One- and two-photon Jaynes–Cummings model with a Stark term: bounds on ⟨a†a⟩

A doublet (σz = ±1, σ₊ = σ₋† = |↑⟩⟨↓|) couples to an untruncated oscillator a. In units of a's quantum,
H = a†a + 0.1σz − 0.5σz a†a + 0.3(a²σ₊ + a†²σ₋) + (aσ₊ + a†σ₋).
Enclose ⟨a†a⟩ in the lowest of the states that H connects to |1,↓⟩ (one quantum).

Bounds are rounded outwards (lower ones down, upper ones up), and pivots are rounded down. Widths come from the printed numbers.

a²σ₊ annihilates |1,↓⟩, and aσ₊ and a†²σ₋ alternately generate |1,↓⟩, |0,↑⟩, |2,↓⟩, |1,↑⟩, |3,↓⟩, …. In this chain d(n) = ⟨n|H|n⟩ and β(n) = ⟨n−1|H|n⟩², counting sites from 0.
|j+1,↓⟩: d(2j) = (j+1) − 0.1 + 0.5(j+1) = 1.5j + 1.4, β(2j) = 0.09j(j+1).
|j,↑⟩: d(2j+1) = j + 0.1 − 0.5j = 0.5j + 0.1, β(2j+1) = j+1.
Thus d = 1.4, 0.1, 2.9, 0.6, 4.4, 1.1, 5.9, 1.6, … and β = 0, 1, 0.18, 2, 0.54, 3, 1.08, 4, ….

The lowest state is a trial state for H + εa†a, whose lowest level therefore obeys E(ε) ≤ E(0) + ε⟨a†a⟩. So E(0) is needed from above, and E(±ε) from below. The state ψ = (103, −200, 63, −93, 24, −30, 7, −8, 2, −1) has Σψ² = 64821 and Σdψ² = 14852.6 + 4000 + 11510.1 + 5189.4 + 2534.4 + 990 + 289.1 + 102.4 + 29.6 + 2.1 = 39499.7, and the links subtract 2(20600√1 + 12600√0.18 + 5859√2 + 2232√0.54 + 720√3 + 210√1.08 + 56√4 + 16√1.8 + 2√5) ≥ 74950, so ⟨H⟩ ≤ (39499.7 − 74950)/64821 ≤ −0.5468. Its own value of a†a, (10609 + 7938 + 8649 + 1728 + 1800 + 196 + 192 + 20 + 4)/64821 ≈ 0.480, is no bound.

For ε = 0.05, d(2j) = 1.55j + 1.45 and d(2j+1) = 0.55j + 0.1. For any weight q > 0, a link can lower the energy by at most qψ(n)² + (β/q)ψ(n−1)², by a completed square. So H ≥ diag R, with R(n) = d(n) − q(n) − β(n+1)/q(n+1) and q(0) = 0. The weights q(2j) = 0.75(j+1) and q(2j+1) = 0.25(j+1) give, for n ≥ 1,
R(2j) = 1.55j + 1.45 − 0.75(j+1) − 4 = 0.8j − 3.3,
R(2j+1) = 0.55j + 0.1 − 0.25(j+1) − 0.12(j+1) = 0.18j − 0.27.
Beyond site 9, R(n) ≥ R(11) = 0.63 ≥ x = −0.5249, so there the pivots of H − x, eliminated inwards by p(n) = d(n) − x − β(n+1)/p(n+1), are at least q(n). From q(10) = 4.5, rounding down:
p(9): 2.8249 − 2.7/4.5 → 2.2249
p(8): 8.1749 − 5/2.2249 → 5.9276
p(7): 2.2749 − 1.8/5.9276 → 1.9712
p(6): 6.6249 − 4/1.9712 → 4.5956
p(5): 1.7249 − 1.08/4.5956 → 1.4898
p(4): 5.0749 − 3/1.4898 → 3.0612
p(3): 1.1749 − 0.54/3.0612 → 0.9984
p(2): 3.5249 − 2/0.9984 → 1.5216
p(1): 0.6249 − 0.18/1.5216 → 0.5066
p(0): 1.9749 − 1/0.5066 → 0.0009
All are positive, so E(0.05) ≥ −0.5249.

For ε = −0.05, d(2j) = 1.45j + 1.35 and d(2j+1) = 0.45j + 0.1. The same q gives R(2j) = 0.7j − 3.4 and R(2j+1) = 0.08j − 0.27. Beyond site 9, R(n) ≥ R(10) = 0.1 ≥ x = −0.5737, and from q(10) = 4.5:
p(9): 2.4737 − 2.7/4.5 → 1.8737
p(8): 7.7237 − 5/1.8737 → 5.0551
p(7): 2.0237 − 1.8/5.0551 → 1.6676
p(6): 6.2737 − 4/1.6676 → 3.875
p(5): 1.5737 − 1.08/3.875 → 1.2949
p(4): 4.8237 − 3/1.2949 → 2.5069
p(3): 1.1237 − 0.54/2.5069 → 0.9082
p(2): 3.3737 − 2/0.9082 → 1.1715
p(1): 0.6737 − 0.18/1.1715 → 0.52
p(0): 1.9237 − 1/0.52 → 0.0006
So E(−0.05) ≥ −0.5737.

Hence ⟨a†a⟩ ≥ (−0.5249 + 0.5468)/0.05 = 0.438 and ⟨a†a⟩ ≤ (−0.5468 + 0.5737)/0.05 = 0.538. With more digits in the energies, and ⟨a†a⟩ ≈ 0.482 as the scale:
last site kept | ε | lower | upper | width/⟨a†a⟩
4 | ±0.1 | −1.7 | 9.7 | 24
4 | ±0.01 | −53 | 61 | 237
4 | ±0.001 | −559 | 567 | 2336
9 | ±0.1 | 0.41 | 0.61 | 0.41
9 | ±0.01 | 0.470 | 0.494 | 0.050
9 | ±0.001 | 0.451 | 0.514 | 0.13
16 | ±0.1 | 0.41 | 0.60 | 0.39
16 | ±0.01 | 0.473 | 0.491 | 0.037
16 | ±0.001 | 0.4810 | 0.4828 | 0.0037

The curvature −E″(0) ≈ 1.7 adds about 1.7|ε| to the width at small ε, while errors in the energies are divided by |ε|. From the row with last site 16 and ε = ±0.001, 0.4810 ≤ ⟨a†a⟩ ≤ 0.4828.